Ising model on the ruby lattice, with J₁, J₂, J₄ and Y

The infinite ruby lattice has sites (−1,−1), (2,−1), (1,1), (3,1), (−1,2), (1,3), repeated with periods (5,0) and (0,5), with metric R² = x² + xy + y². Each site has a spin σ = ±1, and H = Σ J σᵢσⱼ + Σ Y σᵢσⱼσₖσₗ, counting each pair once, with couplings labelled by symmetry class. Y acts on every image of the rectangle (2,−1), (4,−1), (1,1), (3,1) (1/2 per site).

class | R² | example | pairs per site
1 | 3 | (2,−1) to (1,1) | 1
2 | 4 | (1,1) to (3,1) | 1
4 | 9 | (−2,1) to (1,1) | 1

Bound the ground-state energy per site, E₀, for (J₁, J₂, J₄, Y) = (5, −1, 3, 2), (−6, 3, 1, −1), (3, 1, 1, −1) and (3, −3, 3, −1).

With spatial averages C = ⟨σᵢσⱼ⟩ and U = ⟨σᵢσⱼσₖσₗ⟩, the energy per site is E = J₁C₁ + J₂C₂ + J₄C₄ + (1/2)YU. An inequality that holds in every state of a small cluster can be averaged over all the cluster's symmetry images. That makes it a linear constraint on these moments in any configuration, periodic or not. Below, a, b, c, … are the values on a cluster's sites, in order, and brackets give the classes of their pairs. Each step adds a constraint that the last optimum violates, and minimizes E again. The steps were picked from a wider search, with the final certificate known.

For (5, −1, 3, 2), E = 5C₁ − C₂ + 3C₄ + U. Term by term, E ≥ −10 at the moments (C₁, C₂, C₄, U) = (−1, 1, −1, −1).
On the triangle a (−2,1), b (1,1), c (−1,2) [ac, bc in class 1; ab in 4], ⟨(a+b+c)²⟩ = 3 + 4C₁ + 2C₄ ≥ 1, as the sum is odd, so L₁ = 1 + 2C₁ + C₄ ≥ 0. It was −2 at the last optimum; now linear programming gives E ≥ −5 at (0, 1, −1, −1).
On the equilateral triangle a (1,−2), b (−2,1), c (1,1) [all pairs in class 4], (a+b+c)² ≥ 1 gives L₂ = 1 + 3C₄ ≥ 0. It was −2; now E ≥ −14/3 at (−1/3, 1, −1/3, −1).
On the rectangle a (2,−1), b (4,−1), c (1,1), d (3,1), add these lines, whose means follow the arrows:
  −(ab + cd) → −2C₂
  abcd → U
Over 2⁴ states the least sum is −1, so L₃ = 1 − 2C₂ + U ≥ 0. It was −2; now E ≥ −11/3 at (−1/3, 0, −1/3, −1).
On the sites of L₃, add:
  ac + bd → 2C₁
  abcd → U
Over 2⁴ states the least sum is −1, so L₄ = 1 + 2C₁ + U ≥ 0. It was −2/3; now E ≥ −10/3 at (−1/3, 1/3, −1/3, −1/3).
The certificate is E + 10/3 = 2L₁ + (1/3)L₂ + (1/2)L₃ + (1/2)L₄, in which no term is negative. From above, a search of periodic cells suggests σ = −1 only at (−1,−3), (2,−1), (1,1), (3,1), (1,3), (2,4), with periods (5,0), (−5,10) (12-site cell). Per cell 8 of 12, 4 of 12 and 8 of 12 pairs are antiparallel, which matches the optimum, so E₀ = −10/3.
Relative to the ordering energy (a uniformly random configuration’s energy minus this one’s), 10/3, the gap went 200%, 50%, 40%, 10%, 0, and dropping one constraint reopens it to 80% (L₁), 20% (L₂), 20% (L₃) or 10% (L₄). For general couplings the multipliers are (J₁ − J₂ − Y)/2 on L₁, (J₂ + 2J₄ + Y − J₁)/6 on L₂, −J₂/2 on L₃ and (J₂ + Y)/2 on L₄. Varying Y alone, the proof holds for 1 ≤ Y ≤ 6. Below 1 the structure is beaten by σ = −1 only where y ≡ 0 mod 2 (12-site cell), with moments (−1/3, 1, −1/3, 1).

For (−6, 3, 1, −1), E = −6C₁ + 3C₂ + C₄ − (1/2)U. With L₁ to L₄, E ≥ −59/6 at (1, −1, −1/3, 1).
On the sites of L₁, (a+b−c)² ≥ 1 gives L₅ = 1 − 2C₁ + C₄ ≥ 0. It was −4/3; now E ≥ −17/2 at (1, −1, 1, 1).
On (1,1), (3,1), (1,3) [all pairs in class 2], (a+b+c)² ≥ 1 gives L₆ = 1 + 3C₂ ≥ 0. It was −2; now E ≥ −13/2 at (1, −1/3, 1, 1).
The certificate is E + 13/2 = L₅ + L₆ + 4(1 − C₁) + (1/2)(1 − U). Take σ = −1 only where y ≡ 1, 2, 8, 9 mod 10 (12-site cell). Per cell 0 of 12, 8 of 12 and 0 of 12 pairs are antiparallel, which matches the optimum, so E₀ = −13/2.
Relative to the ordering energy, 13/2, the gap went 51%, 31%, 0, and dropping one constraint reopens it to 21% (L₅) or 31% (L₆). As C₄ = 1 + L₅ − 2(1 − C₁), and C₄ ≤ 1 always, any configuration within ε of E₀ has 1 − (1/2)ε ≤ C₄ ≤ 1.

For (3, 1, 1, −1), E = 3C₁ + C₂ + C₄ − (1/2)U. With L₁ to L₆, E ≥ −17/6 at (−1, −1/3, 1, 1).
The certificate is E + 17/6 = L₁ + (1/3)L₆ + (1 + C₁) + (1/2)(1 − U). Take σ = −1 only where y ≡ 1, 4, 7, 8 mod 10 (12-site cell). Per cell 12 of 12, 8 of 12 and 0 of 12 pairs are antiparallel, which matches the optimum, so E₀ = −17/6.
Relative to the ordering energy, 17/6, dropping one constraint reopens the gap to 47% (L₁) or 24% (L₆). The simpler choice of σ = +1 only where y ≡ 2, 3 mod 5 (6-site cell) has moments (−1/3, −1/3, −1/3, 1), so the certificate's nonzero term is 1 + C₁ = 2/3, and it lies 2/3 above the lower bound.

For (3, −3, 3, −1), E = 3C₁ − 3C₂ + 3C₄ − (1/2)U. With L₁ to L₆, E ≥ −11/2 at (−1/3, 1, −1/3, 1).
The certificate is E + 11/2 = (3/2)L₁ + (1/2)L₂ + 3(1 − C₂) + (1/2)(1 − U). Take σ = −1 only where y ≡ 0 mod 2 (12-site cell). Per cell 8 of 12, 0 of 12 and 8 of 12 pairs are antiparallel, which matches the optimum, so E₀ = −11/2.
Relative to the ordering energy, 11/2, dropping one constraint reopens the gap to 36% (L₁) or 18% (L₂). For general couplings the multipliers are J₁/2 on L₁, (2J₄ − J₁)/6 on L₂, −J₂ on (1 − C₂) and −Y/2 on (1 − U). Varying J₂ alone, the proof holds for J₂ ≤ 0. Above 0 the structure is beaten by σ = +1 only where y ≡ 2, 3 mod 5 (6-site cell), with moments (−1/3, −1/3, −1/3, 1).

The searches whose results were kept took 0.5 s.